LiHe⁴⁺ at a bond length of 5, lowest δ state: a moment bootstrap for the energy, and which identities to add

An electron moves around two fixed nuclei on the z axis: A, of charge 3, at z = −2.5, and B, of charge 2, at z = 2.5. Its distances are a from A and b from B. E is the lowest level with angular momentum 2 about the z axis. In atomic units, without the constant Coulomb energy between A and B,
  H = −∇²/2 + V, with V = −3/a − 2/b.
A large variational calculation gives E ≈ −0.873431 (computed), and the continuum for this symmetry starts at 0. The task is to prove a lower bound without a basis set.

The configurations are |a − b| ≤ 5 ≤ a + b. Let c = (a² + b² − 25)/(2ab), the cosine of the angle between the directions to A and B. The lowest state is unique and has no nodes beyond those that its symmetry forces, so it is χ times a function of a and b, where χ = (x + iy)². As ∇²χ = 0, ∇²(χf) = χΔf, where Δf = ∇²f + 2∇χ·∇f/χ. Then
  |∇a|² = 1, |∇b|² = 1, ∇a·∇b = c, Δa = 6/a, Δb = 6/b.

Let ψ be the lowest state, ⟨X⟩ the mean of X with weight |ψ|², and g = ∇ ln(ψ/χ). For any function f, ⟨f(H − E)⟩ = 0, which after integrating by parts reads
  ⟨f|g|²/2 + f(V − E) − Δf/4⟩ = 0.
For any vector field Y, integrating by parts gives
  ⟨Y·g + div Y/2⟩ = 0,
where div includes the weight |χ|², so that div(h∇v) = ∇h·∇v + hΔv. Here Y and ∇f must stay bounded near the charges, have no jumps, and grow at most like a power, so that no boundary term is left. The bootstrap keeps a few of these identities, forgets that they come from a wave function, and allows any probability distribution of the configuration and of g that satisfies them. The bound is the lowest energy of any allowed distribution. An identity that this distribution already satisfies can't improve it alone. One that it violates may not either, if other distributions tie with it. To prove a bound, add the identities with multipliers, so that f and Y become sums. Completing the square in g gives
  ⟨f(V − E) − Δf/4 + div Y/2 − |Y|²/(2f)⟩ ≤ 0, provided that f ≥ 0.
So if the function in these brackets is nowhere negative with E₀ in place of E, then (E − E₀)⟨f⟩ ≥ 0, and E ≥ E₀. “Proved” means that this was verified rigorously for all configurations by Bernstein subdivision. Proved bounds are rounded down, and the gaps and their percentages come from the bounds and E as printed. Limits are for ε → 0⁺, and a vanishing probability can still add to a mean that is large there. The distributions are rounded, so they meet even the kept identities only to within about 3% of their terms.

Each round scans a list of 28 simple identities for single additions, taking each f with its matching Y. It also looks for groups, by adding all the identities up to some degree and, if they gain, dropping the least useful in turn. It sets aside additions that gain too little, are numerically doubtful, or would bring more than 6 new identities or 17 in all. Of the rest it keeps the one with the largest estimate of ln(old gap/new gap)/(n + 1), even if another has a better bound. Here n is the number of identities added, and the gap is to the computed E. Any other additions shown are picked afterwards, and only if their bounds are worse and don't nearly tie. The tests on the distributions also come afterwards, and play no part in the choice.

Start with (1), (2) and (3):
  (1) f = 1: ⟨|g|²⟩/2 − 3⟨1/a⟩ − 2⟨1/b⟩ − E = 0.
  (2) Y = ∇a: ⟨∇a·g⟩ + 3⟨1/a⟩ = 0.
  (3) Y = ∇b: ⟨∇b·g⟩ + 3⟨1/b⟩ = 0.
With f = 1 and Y = ∇a + 0.67∇b, E ≥ −1.4 is proved, which leaves a gap of 0.53 to the computed E.
The allowed distribution with the lowest energy is about this one (computed), which no wave function has:
  probability 1 at a = 10, b = 5 (on the axis, on the side of B), with g = −∇a − 0.67∇b
  probability 0.46ε at a = ε, b = 5 + ε (at A), with g = −∇a − 0.67∇b
  probability 0.36ε at a = 5 + ε, b = ε (at B), with g = −∇a − 0.67∇b

Round 1. Some of the candidate identities, tested on this distribution with E = −1.4:
  (4) f = b: ⟨b|g|²⟩/2 − 3⟨1/b⟩/2 − 2 − 3⟨b/a⟩ − E⟨b⟩ = 0.
    Here the left side is 6.97 − 0.84 − 2.00 − 8.40 + 7.00 ≈ 2.73.
  (5) Y = b∇a: ⟨b∇a·g⟩ + 3⟨b/a⟩ + ⟨c⟩/2 = 0.
    Here the left side is −8.35 + 8.40 + 0.50 ≈ 0.55.
  (6) Y = a∇b: ⟨a∇b·g⟩ + 3⟨a/b⟩ + ⟨c⟩/2 = 0.
    Here the left side is −16.7 + 11.4 + 0.5 ≈ −4.8.
  (7) Y = a∇a: ⟨a∇a·g⟩ + 7/2 = 0.
    Here the left side is −16.7 + 3.5 ≈ −13.2.
  (8) f = a: ⟨a|g|²⟩/2 − 3⟨1/a⟩/2 − 3 − 2⟨a/b⟩ − E⟨a⟩ = 0.
    Here the left side is 13.9 − 0.8 − 3.0 − 7.6 + 14.0 ≈ 16.5.
  (9) Y = b∇b: ⟨b∇b·g⟩ + 7/2 = 0.
    Here the left side is −8.35 + 3.50 ≈ −4.85.
Adding identities to those kept so far would give (computed):
  (6), (7) and (8): E ≥ −0.986
  (4), (5) and (9): E ≥ −0.981
  (4), (5), (6) and (7): E ≥ −0.883
Keep (4), (5), (6) and (7). Leaving one of them out would give, for example (computed):
  (4), (5) and (6) alone: E ≥ −0.980
  (4), (5) and (7) alone: E ≥ −0.917
With f = 1 + 0.43b and Y = (0.683 − 0.145a + 0.54b)∇a + (0.564 + 0.15a)∇b, E ≥ −0.883 is proved, which leaves a gap of 0.0096.
The allowed distribution with the lowest energy is about this one (computed), which no wave function has:
  probability 0.577 at a = 2.63, b = 5.52 (on the side of A), with g = −0.973∇a − 0.28∇b
  probability 0.24 at a = 3.5, b = 2.5 (on the side of B), with g = −0.735∇a − 0.525∇b
  probability 0.098 at a = 2.8, b = 7.8 (on the axis, on the side of A), with g = −1.03∇a − 0.23∇b
  probability 0.085 at a = 9.5, b = 4.5 (on the axis, on the side of B), with g = −0.591∇a − 0.678∇b

Round 2. Some of the candidate identities, tested on this distribution with E = −0.883:
  (10) f = b²: ⟨b²|g|²⟩/2 − 7/2 − 3⟨b²/a⟩ − 2⟨b⟩ − E⟨b²⟩ = 0.
    Here the left side is 17.6 − 3.5 − 28.3 − 9.9 + 23.6 ≈ −0.5.
  (11) Y = b²∇a: ⟨b²∇a·g⟩ + 3⟨b²/a⟩ + ⟨bc⟩ = 0.
    Here the left side is −29.7 + 28.3 + 2.3 ≈ 0.9.
  (12) Y = b²∇b: ⟨b²∇b·g⟩ + 4⟨b⟩ = 0.
    Here the left side is −22.3 + 19.7 ≈ −2.6.
  (13) f = a²: ⟨a²|g|²⟩/2 − 7/2 − 2⟨a²/b⟩ − 3⟨a⟩ − E⟨a²⟩ = 0.
    Here the left side is 10.1 − 3.5 − 7.4 − 10.3 + 13.6 ≈ 2.5.
  (14) Y = a²∇b: ⟨a²∇b·g⟩ + 3⟨a²/b⟩ + ⟨ac⟩ = 0.
    Here the left side is −14.2 + 11.1 + 1.4 ≈ −1.7.
  (15) Y = a²∇a: ⟨a²∇a·g⟩ + 4⟨a⟩ = 0.
    Here the left side is −16.7 + 13.8 ≈ −2.9.
  (9) as above.
    Here the left side is −3.81 + 3.50 ≈ −0.31.
Adding identities to those kept so far would give (computed):
  (10), (11) and (12): E ≥ −0.8812
  (13), (14) and (15): E ≥ −0.8776
  (9): E ≥ −0.8808
Keep (13), (14) and (15). Leaving one of them out would give, for example (computed):
  (13) and (14) alone: E ≥ −0.8802
  (13) and (15) alone: E ≥ −0.8809
With f = 1 + 0.297b + 0.0009a² and Y = (0.6857 − 0.013a + 0.36b − 0.014a²)∇a + (0.449 + 0.07a + 0.013a²)∇b, E ≥ −0.8778 is proved, which leaves a gap of 0.0044.
The allowed distribution with the lowest energy is about this one (computed), which no wave function has:
  probability 0.388 at a = 2.37, b = 5.05 (on the side of A), with g = −0.956∇a − 0.27∇b
  probability 0.24 at a = 3.27, b = 3.32 (on the side of A), with g = −0.846∇a − 0.409∇b
  probability 0.2 at a = 5.82, b = 3.65 (on the side of B), with g = −0.686∇a − 0.613∇b
  probability 0.16 at a = 3.8, b = 8.8 (on the axis, on the side of A), with g = −0.993∇a − 0.25∇b
  probability 0.012 at a = 0.6, b = 5.6 (on the axis, on the side of A), with g = −1.01∇a − 0.19∇b
  probability 0.025ε² at a = 1/ε + 5, b = 1/ε (far away, on the axis, on the side of B), with g = 15.6∇a − 14.4∇b

Round 3. Some of the candidate identities, tested on this distribution with E = −0.8778:
  (16) f = ab: ⟨ab|g|²⟩/2 − 3⟨a/b⟩/2 − 3⟨b/a⟩/2 − 2⟨a⟩ − 3⟨b⟩ − ⟨c⟩/2 − E⟨ab⟩ = 0.
    Here the left side is 10.5 − 1.2 − 2.5 − 7.0 − 14.9 − 0.2 + 14.8 ≈ −0.5.
  (17) Y = ab∇a: ⟨ab∇a·g⟩ + 7⟨b⟩/2 + ⟨ac⟩/2 = 0.
    Here the left side is −17.7 + 17.4 + 0.7 ≈ 0.4.
  (18) Y = ab∇b: ⟨ab∇b·g⟩ + 7⟨a⟩/2 + ⟨bc⟩/2 = 0.
    Here the left side is −13.9 + 12.2 + 1.1 ≈ −0.6.
  (9) as above.
    Here the left side is −3.77 + 3.50 ≈ −0.27.
  (8) as above.
    Here the left side is 2.04 − 0.50 − 3.00 − 1.62 + 3.06 ≈ −0.02.
Adding identities to those kept so far would give (computed):
  (16), (17) and (18): E ≥ −0.8751
  (18): E ≥ −0.8771
  (9): E ≥ −0.8773
  (8): no gain (meaning under about 1% of what is left to gain)
  (17): no gain
Keep (16), (17) and (18). Leaving one of them out would give, for example (computed):
  (16) and (18) alone: E ≥ −0.8759
  (16) and (17) alone: no gain
With f = 1 + 0.0869b − 0.0007a² + 0.002ab and Y = (0.8645 − 0.055a + 0.116b − 0.0076a² + 0.01ab)∇a + (0.2077 + 0.0974a + 0.004a² − 0.008ab)∇b, E ≥ −0.87519 is proved, which leaves a gap of 0.0018.
The allowed distribution with the lowest energy is about this one (computed), which no wave function has:
  probability 0.529 at a = 2.36, b = 5.02 (on the side of A), with g = −0.957∇a − 0.25∇b
  probability 0.28 at a = 4.55, b = 6.58 (on the side of A), with g = −0.94∇a − 0.306∇b
  probability 0.13 at a = 5.63, b = 3.56 (on the side of B), with g = −0.699∇a − 0.544∇b
  probability 0.047 at a = 3.6, b = 1.7 (on the side of B), with g = −0.718∇a − 0.488∇b
  probability 0.014 at a = 0.8, b = 5.8 (on the axis, on the side of A), with g = −1.01∇a − 0.17∇b
  probability 0.013ε² at a = 1/ε + 5, b = 1/ε (far away, on the axis, on the side of B), with g = −1.85∇a + 3.08∇b

Round 4. Some of the candidate identities, tested on this distribution with E = −0.87519:
  (8) as above.
    Here the left side is 1.99 − 0.51 − 3.00 − 1.50 + 3.01 ≈ −0.01.
  (9) as above.
    Here the left side is −3.47 + 3.50 ≈ 0.03.
  (12) as above.
    Here the left side is −19.6 + 20.5 ≈ 0.9.
  (19) f = b³: ⟨b³|g|²⟩/2 − 6⟨b⟩ − 3⟨b³/a⟩ − 2⟨b²⟩ − E⟨b³⟩ = 0.
    Here the left side tends to +∞.
  (20) Y = b³∇a: ⟨b³∇a·g⟩ + 3⟨b³/a⟩ + 3⟨b²c⟩/2 = 0.
    Here the left side tends to +∞.
  (21) Y = b³∇b: ⟨b³∇b·g⟩ + 9⟨b²⟩/2 = 0.
    Here the left side tends to +∞.
Adding identities to those kept so far would give (computed):
  (8): E ≥ −0.87508
  (9): no gain
  (9) and (12): E ≥ −0.87465
  (19), (20) and (21): E ≥ −0.87482
  (12): E ≥ −0.87492
Keep (9) and (12). With f = 1 + 0.002b − 0.005a² + 0.0063ab and Y = (0.87276 − 0.06a + 0.032b − 0.0087a² + 0.014ab)∇a + (0.17643 + 0.0912a − 0.014b + 0.002a² − 0.0103ab + 0.0014b²)∇b, E ≥ −0.8747 is proved, which leaves a gap of 0.0013.
One more round was tried, but did not end in a better proved bound.

With 15 identities, the gap is 0.24% of the first one, and 0.15% of the binding energy.